First hole band in a continuum model of alternately twisted trilayer WSe₂ at 3.7°

Take a moiré period of 5.1 nm and a mass of 0.43 mₑ, rounded so that a wave p = (h, j), in reciprocal vectors 60° apart, costs 179|p|² = 179(h² + hj + j²) meV. Summing over g = (1, 0), (−1, 1), (0, −1), and with illustrative couplings, one valley's holes see −16 Σ cos(g·r + 108°) in layer 1, −32 Σ cos(g·r − 108°) in layer 2 and −16 Σ cos(g·r + 108°) in layer 3. Tunnelling out of layer 2 multiplies by −24 Σ exp(iq·r), over q = (−1/3, −1/3), (2/3, −1/3), (−1/3, 2/3). Bloch vector k has p = k + G + K in layers 1 and 3 and k + G − K in layer 2, with K = (1/3, 1/3). G is any reciprocal vector. With bands E₁(k) ≤ E₂(k) ≤ …, bound the first one's width W and the gap Δ = min E₂ − max E₁, and test whether the band is topological.

Bounds not marked as approximate are rounded outwards (lower ones down, upper ones up), scaled squared distances up and margins down. Percentages and bounds on W and Δ come from the printed numbers.

The potential is at least −94 and the tunnelling at most 101.9 in norm, so H ≥ 179|p|² − 195.9. Using that on the waves beyond a cutoff, in the Schur complement, gives a lower matrix to set against Ritz's. At Γ and ±K, combine each wave with its turns by 120°, which takes (1, 0) to (−1, 1), and by 240°, weighted by 1, ωᵐ and ω²ᵐ, with ω = exp(2πi/3). H conserves this rotation index m, and the waves with |p|² ≤ 1/3 give these small matrices:

k | m | layer: diagonal entry | size of coupling | lowest level ≤ | with more waves
Γ | 0 | 1: 179/3 − 16 cos 108° ≈ 64.61; 2: 179/3 − 32 cos 108° ≈ 69.56; 3: 179/3 − 16 cos 108° ≈ 64.61 | 48, 48 | −0.8 | [−4.3, −4.2]
Γ | 1 | 1: 179/3 − 16 cos 228° ≈ 70.37; 2: 179/3 − 32 cos 228° ≈ 81.08; 3: 179/3 − 16 cos 228° ≈ 70.37 | 24, 24 | 41.4 | [28.7, 28.8]
Γ | 2 | 1: 179/3 − 16 cos 348° ≈ 44.02; 2: 179/3 − 32 cos 348° ≈ 28.37; 3: 179/3 − 16 cos 348° ≈ 44.02 | 24, 24 | 1.4 | [−0.9, −0.8]
K | 0 | 1: 179/3 − 16 cos 108° ≈ 64.61; 2: 0; 3: 179/3 − 16 cos 108° ≈ 64.61 | 24√3, 24√3 | −34.7 | [−40.2, −40.1]
K | 1 | 1: 179/3 − 16 cos 348° ≈ 44.02; 3: 179/3 − 16 cos 348° ≈ 44.02 | 0 | 44.1 | [29.2, 29.3]
K | 2 | 1: 179/3 − 16 cos 228° ≈ 70.37; 3: 179/3 − 16 cos 228° ≈ 70.37 | 0 | 70.4 | [48.2, 48.3]
−K | 0 | 1: 0; 2: 179/3 − 32 cos 108° ≈ 69.56; 3: 0 | 24√3, 24√3 | −33.5 | [−36.4, −36.3]
−K | 1 | 2: 179/3 − 32 cos 348° ≈ 28.37 | – | 28.4 | [11.0, 11.1]
−K | 2 | 2: 179/3 − 32 cos 228° ≈ 81.08 | – | 81.1 | [54.9, 55.0]

In the whole zone |k| ≤ 1/√3, and one lower matrix serves for all levels below 31 if the omitted waves lie higher:

waves | omitted waves at least | upper − lower for E₁ and E₂ at the corners
36 | 179(√(13/3) − 1/√3)² − 195.9 ≈ 209 | up to about 0.35
63 | 179(√(19/3) − 1/√3)² − 195.9 ≈ 477 | up to about 0.0096

The rotations and a mirror with complex conjugation leave 1/6 of the zone, a triangle with corners Γ = (0, 0), K′ = (2/3, −1/3) and K = (1/3, 1/3) (K′ is equivalent to −K). Cut it into cells, and let μ ≤ E₁ be the lower matrix's least eigenvalue. For any point c, μ − 179|k − c|² is concave in k, so its least value at the corners bounds the whole cell. With rounded entries, four triangles give E₁ ≥ −46.4:

corners | μ there | c | 179 × squared distance to c | least difference
Γ, (1/3, −1/6), (1/6, 1/6) | −4.3, −27.9, −30.3 | (0.24, 0.03) | 11.8, 5.2, 2.6 | −33.1
(1/6, 1/6), (1/3, −1/6), K | −30.3, −27.9, −40.2 | (0.33, 0.15) | 4.4, 17.8, 6.2 | −46.4
(1/3, −1/6), (1/2, 0), K | −27.9, −35.3, −40.2 | (0.33, 0.15) | 17.8, 4.7, 6.2 | −46.4
(1/3, −1/6), K′, (1/2, 0) | −27.9, −36.4, −35.3 | (0.59, −0.18) | 11.3, 3.2, 4.4 | −39.7

From above, freeze each cell's lowest state at its centre. Its energy is convex in k, so the corners prove E₁ ≤ −0.5:

corners | frozen state's energy there
Γ, (1/6, −1/12), (1/6, 1/6) | −0.5, −11.7, −25.9
(1/6, −1/12), (1/3, −1/6), (1/6, 1/6) | −14.4, −23.0, −21.0
(1/6, 1/6), (1/3, −1/6), K | −29.1, −11.2, −34.6
(1/3, −1/6), K′, K | −22.8, −23.5, −15.3

E₂ is bounded from below like E₁, after adding to the lower matrix a large multiple of the projector on the centre's lowest state, which has rank one. Conversely, E₁ ≤ −40.126 at K, E₁ ≥ −4.286 at Γ and E₂ ≤ −2.294 at K′, so Δ ≤ 1.992 and W ≥ 35.840. The slack is the distance to that, as a share of it. Now bisect the worst cell repeatedly, each half keeping its parent's bound if that is better. Here the corner values and distances aren't rounded.

triangles, at most | min E₁ ≥ | max E₁ ≤ | min E₂ ≥ | W ≤ | slack | time
4 | −46.1 | −0.5 | −5.0 | 45.6 | 27% | 0.2 s
16 | −40.159 | −4.271 | −2.296 | 35.888 | 0.13% | 0.6 s

So 35.840 ≤ W ≤ 35.888 and 1.975 ≤ Δ ≤ 1.992 meV. The band is isolated, with Δ/W ≥ 0.055, and has m = 0, 0 and 0 at Γ, K and −K. Up to sign, their sum is the Chern number modulo 3, so that is a multiple of 3, perhaps zero.

As the phase varies from its 108°, these are the lowest state's m and the least margin by which it lies below the next:

phase | Γ | K | −K
10° | 0, by 69 | 0, by 102 | 0, by 58
40° | 0, by 54 | 0, by 94 | 0, by 52
70° | 0, by 31 | 0, by 81 | 0, by 44
100° | 0, by 8.2 | 0, by 71 | 0, by 35
130° | 2, by 5.9 | 0, by 66 | 0, by 30
160° | 2, by 7.9 | 0, by 66 | 0, by 28

So bands 1 and 2 touch at Γ between 100 and 130°.